Gap between bands 1 and 2 of a Dirac cone in a hexagonal superlattice with plane group p31m

In the infinite plane, H = σ·p + U + mσz with p = −i∇ and

U = −0.3 C₁ − 0.4 C₃
m = 0.5 − 0.4 C₂
C₁ = cos(2x − y) + cos(x − 2y) + cos(x + y)
C₂ = sin(2x − y) − sin(x − 2y) − sin(x + y)
C₃ = cos 2x + cos 2y + cos(2x − 2y)

The coordinates are the phases of the reciprocal basis vectors b₁ and b₂, the second anticlockwise of the first, and energies are in units of ħ|b₁| times the cone's velocity. Reciprocal vectors G = (h, j) have integer entries, and |G|² = h² + hj + j². Number the bands in order as …, −1, 1, …, continuing from the bare cones. Bound Δ = min E₂(k) − max E₁(k).

Bounds, including those on ‖W‖ and |k| below, are rounded outwards (lower ones down, upper ones up). Percentages and bounds on Δ come from the printed numbers.

Subdivision bounds the two entries of W = U + mσz: −1.61 ≤ 0.5 − 0.3 C₁ − 0.4 C₂ − 0.4 C₃ ≤ 2.19 and −2.61 ≤ −0.5 − 0.3 C₁ + 0.4 C₂ − 0.4 C₃ ≤ 1.19. So ‖W‖ ≤ 2.61.

H has no lowest level, so a truncated matrix A gives no bound by itself. In the window |E| < 0.75, and for |k| ≤ 0.578, an omitted wave keeps a margin d = |G| − 0.578 − 2.61 − 0.75. If every d is positive, the omitted block of H − E has an inverse between ±1/d, even while W is being switched on. So by the Schur complement, with N states kept, bands 1 and 2 lie between levels N/2 + 1 and N/2 + 2 of A − R and the same levels of A + R, where R = Σ W|p⟩⟨p|W/d over the omitted states. A bound counts only if it falls inside the window. Where a coarse search puts the edges:

states | least d | E₁ at K, in A | certified | E₂ at M, in A | certified
14 | (√3 − 0.578) − 3.36 ≈ −2.21 | 0.6578 | no bound | 0.7071 | no bound
38 | (√7 − 0.578) − 3.36 ≈ −1.29 | 0.5168 | no bound | 0.6209 | no bound
86 | (√13 − 0.578) − 3.36 ≈ −0.33 | 0.4162 | no bound | 0.5737 | no bound
170 | (√25 − 0.578) − 3.36 ≈ 1.06 | 0.3868 | [0.377, 0.394] | 0.5692 | [0.5674, 0.5706]
242 | (√36 − 0.578) − 3.36 ≈ 2.06 | 0.3847 | [0.3838, 0.3854] | 0.56880 | [0.56862, 0.56896]

In A, E₁ is too high with 14, 38, 86 or 170 states, and E₂ is too high with 14, 38, 86 or 170 states. The lattice's symmetries, with the spin turned to match and time reversed for each reflection, leave 1/6 of the zone, a quadrilateral with corners Γ = (0, 0), M = (1/2, 0), M′ = (0, 1/2) and K = (1/3, 1/3).

k | bare cones | E₁ | E₂
Γ | 0, 1.00 | [0.272, 0.273] | [0.649, 0.651]
M | 0.50, 0.50 | [0.372, 0.374] | [0.568, 0.569]
K | 0.58, 0.58 | [0.383, 0.386] | [0.604, 0.606]

A is affine in k. On a triangle, the top Ritz value of A + R in the centre's states up to band 1 is convex, and so greatest at a corner. Six triangles give E₁ ≤ 0.410:

corners | top Ritz value there
Γ, (0, 1/4), (1/6, 1/6) | 0.278, 0.319, 0.335
Γ, (1/4, 0), (1/6, 1/6) | 0.278, 0.322, 0.335
(0, 1/4), M′, (1/6, 1/6) | 0.322, 0.402, 0.335
(1/6, 1/6), M′, K | 0.352, 0.388, 0.410
(1/6, 1/6), M, K | 0.355, 0.391, 0.408
(1/4, 0), M, (1/6, 1/6) | 0.324, 0.408, 0.336

For E₂, add to A − R a large multiple of the projector on the centre's states up to band 1. By its rank, the least eigenvalue is still at most the level that bounds E₂. That is concave, and so least at a corner. Six triangles give E₂ ≥ 0.533, as the worst cell keeps the better bound that the same test gave on a larger cell, from which it was cut:

corners | least eigenvalue there | bound kept from a larger cell
Γ, M′, (1/6, 1/6) | 0.620, 0.513, 0.601 | 0.533 on Γ, M′, K
Γ, (1/4, 0), (1/6, 1/6) | 0.637, 0.602, 0.595 | –
(1/6, 1/6), M′, K | 0.578, 0.547, 0.581 | –
(1/6, 1/6), M, K | 0.574, 0.543, 0.581 | –
(1/4, 0), (1/3, 1/12), (1/6, 1/6) | 0.602, 0.572, 0.601 | –
(1/4, 0), M, (1/3, 1/12) | 0.591, 0.545, 0.577 | –

Conversely, E₁ ≥ 0.3838 at K and E₂ ≤ 0.5681 at (15/32, 0), found by the bisection below, so Δ ≤ 0.1843. The slack is the distance to that, as a share of its size. Now bisect the worst cell repeatedly, each half keeping its parent's bound if that is better.

triangles | max E₁ ≤ | min E₂ ≥ | Δ ≥ | slack | time
6 + 6 | 0.410 | 0.533 | 0.123 | 33% | 1.3 s
24 + 24 | 0.3896 | 0.5654 | 0.1758 | 4.6% | 5.7 s
100 + 100 | 0.3854 | 0.5676 | 0.1822 | 1.1% | 26 s

So 0.1822 ≤ Δ ≤ 0.1843. Discarding the cells whose bounds rule them out puts the minimum within 0.15 of (15/32, 0), up to symmetry.